How much frustration a ferromagnet on a bond-depleted body-centred cubic lattice survives, J = (J₁, −0.25, −1, −1)

Spins 1/2 sit on an infinite body-centred cubic lattice with 1/5 of its bonds removed. Its 3D cell has five sites (A1 to A4, B), and A2(−1,0,0) is A2 shifted by (−1,0,0) cells. Each cell's 16 bonds form four symmetry classes:
class 1, J₁ > 0: A1–A2, A1–A2(−1,0,0), A3–A4, A3–A4(1,0,0) (making chains)
class 2, J₂ = −0.25: A1–A3, A1–A4(0,−1,0), A2–A3(−1,0,−1), A2–A4(1,−1,−1) (making chains)
class 3, J₃ = −1: A1–A3(−1,0,0), A1–A4(1,−1,0), A2–A3(0,0,−1), A2–A4(0,−1,−1) (making chains)
class 4, J₄ = −1: A1–B(0,−1,0), A2–B, A3–B, A4–B(0,0,1) (making four-arm stars)
H = Σ J Sᵢ·Sⱼ counts each bond once, with ħ = 1. Bound J₁*, the largest J₁ at which the fully polarized state is a ground state.

Bounds are rounded outwards (lower ones down, upper ones up). Gaps and percentages come from the printed bounds.

Let p₁, p₂, p₃, p₄ average the singlet projector Π = 1/4 − S·S by class. A cell's energy exceeds the polarized state's by −4J₁p₁ + p₂ + 4p₃ + 4p₄. Three spins obey aΠ₁₂ + bΠ₂₃ ≥ Π₁₃/(1/a + 1/b) for a, b > 0, like conductances in series. The path A1–B(0,−1,0)–A4(0,−1,−1)–A2 spans a class-1 bond. Sharing each ferromagnetic coupling among that path's symmetry copies gives 1 to its one class-3 bond and 1/2 to each of its two class-4 bonds. So J₁* ≥ 1/(1 + 2 × 2) = 1/5.

To test a magnon, tilt the spins by small angles proportional to u = −1, 1, −1, 1, 0 on A1, A2, A3, A4, B, changing sign with each step along the second or third axis. A bond's Π is then proportional to (Δu)², and by class Σ(Δu)² is 4 × 2² = 16, 0, 0 and 4 × 1² = 4. So J₁* ≤ 4/16 = 1/4 = 0.25.

Each of these optimized states lies below the polarized one for J₁ over its entry, by interval arithmetic.
state | J₁* ≤
ten unentangled spins, repeated by (1,0,0) (1,−1,1) (0,1,1), with p₁ = 0.12 | 0.268
one 16-site and one 4-site cluster, repeated by (2,0,0) (1,−1,−1) (0,1,−1), with p₁ = 0.16 | 0.268
one 16-site and one 4-site cluster joined by four 4-site and one 3-site gate, repeated by (2,0,0) (1,−1,−1) (0,1,−1), with p₁ = 0.18 | 0.268
A search for compact bound states of two, three or four magnons found none that beats one magnon.

Spread the coefficients of −4J₁p₁ + p₂ + 4p₃ + 4p₄ over a cluster to make an operator W, perhaps with added terms whose weights cancel over equivalent places. If W ≥ 0, then summing its symmetry copies shows that no state lies below the polarized one, so J₁* ≥ J₁. Here are five of 49 clusters tried with tuned weights, each the best trade-off of bound and simplicity in its size range:
I, A1 with five of its seven neighbours and one further site: A1, A2(−1,0,0), A2, A3(−1,0,0), A3, B(0,−1,0), A4(0,−1,−1)
II, A1 with its seven neighbours and one further site: A1, A2(−1,0,0), A2, A3(−1,0,0), A3, A4(0,−1,0), A4(1,−1,0), B(0,−1,0), A4(0,−1,−1)
III, a class-1 bond with eight of its twelve neighbours and one further site: A1, A2, A1(1,0,0), A3, B, A2(−1,0,0), A4(0,−1,−1), A3(−1,0,−1), A4(1,−1,0), B(0,−1,0), A1(0,0,−1)
IV, B with its four neighbours and eight further sites: B, A2, A3, A1(0,1,0), A4(0,0,−1), A1, A4, A2(−1,1,0), A3(−1,0,−1), A1(1,0,0), A2(0,1,0), A3(0,0,−1), A4(1,0,0)
V, B with its four neighbours and nine further sites: B, A2, A3, A1(0,1,0), A4(0,0,−1), A1, A4, A2(−1,1,0), A3(−1,0,−1), A2(−1,0,0), A3(−1,0,0), A1(−1,1,0), A4(−1,0,−1), B(−1,0,0)
The table has the best J₁ at which a search by Newton's method certified each, to 0.001, with the number of free weights in brackets.
cluster | sites | equal weights | tuned weights | added pair terms | added four-site terms | gap relative to 0.250 | seconds
I | 7 | 0.142 | 0.208 (4) | 0.208 (8) | 0.208 (11) | 17% | 0.4
II | 9 | 0.114 | 0.208 (6) | 0.208 (16) | 0.208 (22) | 17% | 1
III | 11 | 0.151 | 0.208 (13) | 0.237 (25) | 0.241 (76) | 3.6% | 22
IV | 13 | 0.185 | 0.208 (1) | 0.208 (3) | not run | 17% | 3
V | 14 | 0.198 | 0.208 (2) | 0.208 (4) | not run | 17% | 5

At J₁ = 0.2, number the sites of I from 1 to 7 and share out these weights evenly:
Π, class 1, total −0.8: −0.1 over 1–2; −0.7 over 1–3
Π, class 2, total 1: 0.1 over 1–5; 0.9 over 2–7
Π, class 3, total 4: 0.1 over 1–4; 3.9 over 3–7
Π, class 4, total 4: 2 over 1–6; 2 over 6–7
Interval Cholesky factorization proves W ≥ 0.0085 outside the polarized multiplet, where it vanishes, so J₁* ≥ 0.2. The table's 0.208 comes from a separate certificate at that J₁, with the weights tuned to seven decimals.

The best lower bound is the table's entry for III with added four-site terms, whose certificate isn't printed. So 0.241 ≤ J₁* ≤ 0.250. Cluster III closes 82% of the distance from 0.2 to 0.250. No state tried beats the single magnon's 0.250, but the bounds leave room for one.